The order of the low levels of CH₂⁶⁺ (isosceles triangle with apex angle 150°, R = 1 bohr)

Two electrons move in the continuum around fixed nuclei: H(1) and H(2) are each a distance R from C, at an angle of 150°, where R = 1. In atomic units Ĥ = h₁ + h₂ + 1/r₁₂, with h = −∇²/2 − 1/r_H(1) − 6/r_C − 1/r_H(2). Energies omit the nuclear repulsion, 2·6/1 + 1/1.932 ≈ 12.518. The point group is C2v, with H(1) at (0, 0.97, −0.19), C at (0, 0, 0.06) and H(2) at (0, −0.97, −0.19). Levels are numbered 1¹A₁, 2¹A₁, … in each sector. How much of their order can be proved?

Bounds are rounded outwards (lower ones down, upper ones up). Gaps come from the printed numbers.

The states of h below −1.62 are counted by the eigenvalues above 1 of its Birman–Schwinger kernel. Expanding that in 1950 Sturmians, with a bound on the rest, shows that eigenvalue number 31 is at most 0.917, so there are only 30: 13×a₁ + 7×b₂ + 7×b₁ + 3×a₂. Gaussian orbitals |i⟩ approximate those, and 4×b₂ + 7×a₁ + 3×b₁ + a₂ more allow for correlation. Bounds on their residuals prove h ≥ Σ eᵢ|i⟩⟨i| − 1.62(1 − P), where P projects on all 45. These are the main ones used below, with their radius about the centre of charge, their mean inverse distance from each kind of centre (which shows where they sit) and their e:

orbital | √⟨r²⟩ | ⟨1/r_H(1)⟩ | ⟨1/r_C⟩ | e
1a₁ | 0.295 | 1.00 | 6.00 | −20.005
1b₂ | 0.874 | 1.24 | 1.51 | −6.848
2a₁ | 0.944 | 1.10 | 1.57 | −6.567
1b₁ | 0.857 | 0.87 | 1.57 | −6.216
3a₁ | 0.94 | 0.83 | 1.58 | −6.120
4a₁ | 1.4 | 1.01 | 0.90 | −3.785
2b₂ | 1.5 | 0.86 | 0.88 | −3.539
1a₂ | 1.5 | 0.76 | 0.81 | −3.408
3b₂ | 1.8 | 0.70 | 0.81 | −3.266
5a₁ | 1.6 | 0.65 | 0.80 | −3.224
2b₁ | 1.6 | 0.64 | 0.79 | −3.212
6a₁ | 1.9 | 0.61 | 0.78 | −3.144

Without repulsion a configuration has its bare energy, the sum of its e. A state with an electron outside P is only known to lie above −20.005 − 1.62 = −21.625, a ceiling on every bound from these orbitals. Bazley's projection restores part of the repulsion: by Cauchy–Schwarz, 1/r₁₂ is at least the operator that is (Q r₁₂ Q)⁻¹ on a set Q of configurations and 0 elsewhere, so that replacement lowers every level. Here Q holds all 2025 products, and the true Ĥ in the same space gives upper bounds (29 s). Each gap is relative to the level's distance below the one-electron ion at −20.001.

level | leading configuration (uncertified) | its bare energy | lower | upper | gap
1¹A₁ | (1a₁)² 99% | −20.005 − 20.005 = −40.010 | −36.656 | −36.399 | 1.6%
1³B₂ | 1a₁ 1b₂ 98% | −20.005 − 6.848 = −26.853 | −25.554 | −25.537 | 0.31%
1¹B₂ | 1a₁ 1b₂ 97% | −20.005 − 6.848 = −26.853 | −25.435 | −25.395 | 0.74%
1³A₁ | 1a₁ 2a₁ 96% | −20.005 − 6.567 = −26.572 | −25.400 | −25.386 | 0.26%
2¹A₁ | 1a₁ 2a₁ 95% | −20.005 − 6.567 = −26.572 | −25.217 | −25.165 | 1.0%
1³B₁ | 1a₁ 1b₁ 98% | −20.005 − 6.216 = −26.221 | −24.886 | −24.868 | 0.37%
2³A₁ | 1a₁ 3a₁ 95% | −20.005 − 6.120 = −26.125 | −24.837 | −24.820 | 0.35%
1¹B₁ | 1a₁ 1b₁ 96% | −20.005 − 6.216 = −26.221 | −24.756 | −24.712 | 0.93%
3¹A₁ | 1a₁ 3a₁ 95% | −20.005 − 6.120 = −26.125 | −24.697 | −24.651 | 0.99%
3³A₁ | 1a₁ 4a₁ 98% | −20.005 − 3.785 = −23.790 | −22.967 | −22.946 | 0.71%
4¹A₁ | 1a₁ 4a₁ 96% | −20.005 − 3.785 = −23.790 | −22.957 | −22.933 | 0.82%
2³B₂ | 1a₁ 2b₂ 96% | −20.005 − 3.539 = −23.544 | −22.748 | −22.727 | 0.77%
2¹B₂ | 1a₁ 2b₂ 92% | −20.005 − 3.539 = −23.544 | −22.731 | −22.706 | 0.92%
1³A₂ | 1a₁ 1a₂ 97% | −20.005 − 3.408 = −23.413 | −22.663 | −22.640 | 0.87%
1¹A₂ | 1a₁ 1a₂ 97% | −20.005 − 3.408 = −23.413 | −22.661 | −22.637 | 0.91%
3³B₂ | 1a₁ 3b₂ 95% | −20.005 − 3.266 = −23.271 | −22.562 | −22.545 | 0.67%
4³A₁ | 1a₁ 5a₁ 58% | −20.005 − 3.224 = −23.229 | −22.532 | −22.515 | 0.68%
3¹B₂ | 1a₁ 3b₂ 89% | −20.005 − 3.266 = −23.271 | −22.524 | −22.496 | 1.1%
5¹A₁ | 1a₁ 5a₁ 94% | −20.005 − 3.224 = −23.229 | −22.498 | −22.471 | 1.1%
2³B₁ | 1a₁ 2b₁ 96% | −20.005 − 3.212 = −23.217 | −22.496 | −22.472 | 0.97%
2¹B₁ | 1a₁ 2b₁ 95% | −20.005 − 3.212 = −23.217 | −22.489 | −22.463 | 1.1%
5³A₁ | 1a₁ 6a₁ 57% | −20.005 − 3.144 = −23.149 | −22.479 | −22.458 | 0.85%

The same calculation puts every other level at −22.453 or above, so exactly 11·1 + 11·3 = 44 states lie lower, counting each level's spin and spatial degeneracy. The proved order is 1¹A₁ < 1³B₂ < {1¹B₂, 1³A₁} < 2¹A₁ < 1³B₁ < 2³A₁ < 1¹B₁ < 3¹A₁ < {3³A₁, 4¹A₁} < {2³B₂, 2¹B₂} < {1³A₂, 1¹A₂} < 3³B₂ < {4³A₁, 3¹B₂, 5¹A₁, 2³B₁, 2¹B₁, 5³A₁}, with chains of overlapping enclosures in braces. Within braces, 4³A₁ lies below 5¹A₁, 2³B₁, 2¹B₁ and 5³A₁; 3¹B₂ lies below 2¹B₁ and 5³A₁. Repulsion puts 2³A₁ below 1¹B₁, although 1a₁ 3a₁ starts 0.096 above 1a₁ 1b₁.

Separate Temple–Lehmann bounds with correlated Gaussians narrow 1¹A₁ to [−36.4089680, −36.4089541], 1³B₂ to [−25.538784, −25.538482] and 1¹B₂ to [−25.398368, −25.397974].

Where one configuration makes up at least half of both a triplet and a singlet of the same symmetry, the best of these enclosures test Hund's rule. The means are those of the pure configuration in each spin:

configuration | levels | ⟨r₁₂⟩ | ⟨1/r₁₂⟩ | singlet − triplet | lower level
1a₁ 1b₂ | 1³B₂, 1¹B₂ | 0.874, 0.828 | 1.37, 1.57 | [0.140114, 0.140810] | triplet
1a₁ 2a₁ | 1³A₁, 2¹A₁ | 0.950, 0.923 | 1.24, 1.51 | [0.169, 0.235] | triplet
1a₁ 1b₁ | 1³B₁, 1¹B₁ | 0.853, 0.803 | 1.41, 1.64 | [0.112, 0.174] | triplet
1a₁ 3a₁ | 2³A₁, 3¹A₁ | 0.896, 0.857 | 1.34, 1.59 | [0.123, 0.186] | triplet
1a₁ 4a₁ | 3³A₁, 4¹A₁ | 1.33, 1.33 | 0.872, 0.893 | [−0.011, 0.034] | undecided
1a₁ 2b₂ | 2³B₂, 2¹B₂ | 1.43, 1.42 | 0.852, 0.892 | [−0.004, 0.042] | undecided
1a₁ 1a₂ | 1³A₂, 1¹A₂ | 1.45, 1.44 | 0.804, 0.810 | [−0.021, 0.026] | undecided
1a₁ 3b₂ | 3³B₂, 3¹B₂ | 1.69, 1.68 | 0.759, 0.821 | [0.021, 0.066] | triplet
1a₁ 5a₁ | 4³A₁, 5¹A₁ | 1.58, 1.58 | 0.767, 0.798 | [0.017, 0.061] | triplet
1a₁ 2b₁ | 2³B₁, 2¹B₁ | 1.52, 1.52 | 0.777, 0.791 | [−0.017, 0.033] | undecided